A strict-correlation bound on the ground state of two electrons hopping on 8 sites of a square lattice

A finite lattice model has two spin-polarized electrons, at most one per site. The sites are A (1,0), B (1,1), C (0,2), D (1,2), E (0,3), F (1,3), G (0,4), H (1,4):

    A
    B
  C D
  E F
  G H

The screened pair energy 100 exp(−r/3)/r is rounded to w = 72, 44, 26, 21, 12, 11, 7, 6 at squared distances r² = 1, 2, 4, 5, 9, 10, 16, 17. A neutralizing background, −(1/4)Σ_j w_ij, gives the rounded site energies v = A −39, B −65, C −75, D −83, E −84, F −86, G −63, H −64. With n_i counting the particles on site i, the Hamiltonian is Ĥ = T + Σ v_i n_i + W, where W is the total repulsion and T hops with amplitude −t = −3 along the bonds AB, BD, CD, CE, DF, EF, EG, FH, GH. E₀ is its lowest eigenvalue.

Bounds are rounded outwards (lower ones down, upper ones up). Gaps come from the printed numbers.

The pair energies are
   B  C  D  E  F  G  H
A 72 21 26 11 12  6  7
B    44 72 21 26 11 12
C       72 72 44 26 21
D          44 72 21 26
E             72 72 44
F                44 72
G                   72

Upper bounds. Without hopping, the best configuration (list of occupied sites) is BE, with repulsion 21 and site energy −149, so E₀ ≤ −128. A trial vector from diagonalizing 28 states gives E₀ ≤ −132.92, with ⟨n⟩ = A 0.02, B 0.72, C 0.01, D 0.25, E 0.63, F 0.17, G 0.15, H 0.05. Gaps are relative to the 4.92 that hopping gains.

Lower bounds. For any potential u, Ĥ = (T + Σ (v_i + u_i) n_i) + (W − Σ u_i n_i). The first part describes free fermions, and is at least the sum of its lowest filled levels, which are rounded down here. The second is classical, and is at least its minimum over the 28 configurations.
1. Take u = 0. The filled levels sum to −90.04 − 83.99 = −174.03. The classical minimum is 6, at AG. So E₀ ≥ −168.03 (gap 714%).
2. Take u = −v, which leaves bare hopping. The filled levels sum to −7.47 − 4.34 = −11.81. The classical minimum is 21 − 149 = −128, at BE. So E₀ ≥ −139.81 (gap 140%).
3. Take the mean field of the trial occupations, Σ_{j≠i} w_ij ⟨n_j⟩, rounded and shifted: u = (29, 0, 68, 57, 12, 53, 30, 26). The filled levels sum to −72.61 − 65.40 = −138.01. The classical minimum is 44 − 121 = −77, at CF. So E₀ ≥ −215.01 (gap 1668%).
4. Maximize over u, which is Kohn–Sham theory with the strictly correlated functional, and round: u = (0, 14, 30, 35, 34, 39, 13, 18). The filled levels sum to −55.76 − 53.42 = −109.18. The classical minimum is 12 − 39 = −27, at AF (tied with BE, BF, CH, DG and DH). So E₀ ≥ −136.18 (gap 66%).

Before u is rounded, mixtures of the free ground states and of the classical minima share one density, A 0.02, B 0.57, C 0.07, D 0.34, E 0.42, F 0.17, G 0.32, H 0.08 (uncertified; rounding makes them total 1.99). The determinant of the filled levels is itself a trial state, with energy at most −128.3. The gap of 3.26 has two sources: the trial vector lies 1.80 above step 4's sum of levels and 1.46 above its classical minimum. Eight of the vector's likeliest configurations are
configuration | repulsion W | Σu | W − Σu above its minimum | probability
BE | 21 | 48 | 0 | 0.490
BF | 26 | 53 | 0 | 0.152
DE | 44 | 69 | 2 | 0.126
DG | 21 | 48 | 0 | 0.097
BG | 11 | 27 | 11 | 0.050
DH | 26 | 53 | 0 | 0.022
BH | 12 | 32 | 7 | 0.022
AE | 11 | 34 | 4 | 0.014

Changing the hopping, with u optimized anew and each gap relative to that hopping's gain:
t | E₀ ≥, with u = 0 | E₀ ≥, best u | E₀ ≤ | gap
2 | −166.1 | −132.69 | −130.45 | 91%
3 | −168.1 | −136.18 | −132.92 | 66%
5 | −172.9 | −143.54 | −138.96 | 42%
15 | −204.6 | −182.11 | −174.99 | 15%
50 | −337.1 | −319.33 | −310.53 | 4.8%
200 | −924.7 | −908.87 | −899.56 | 1.2%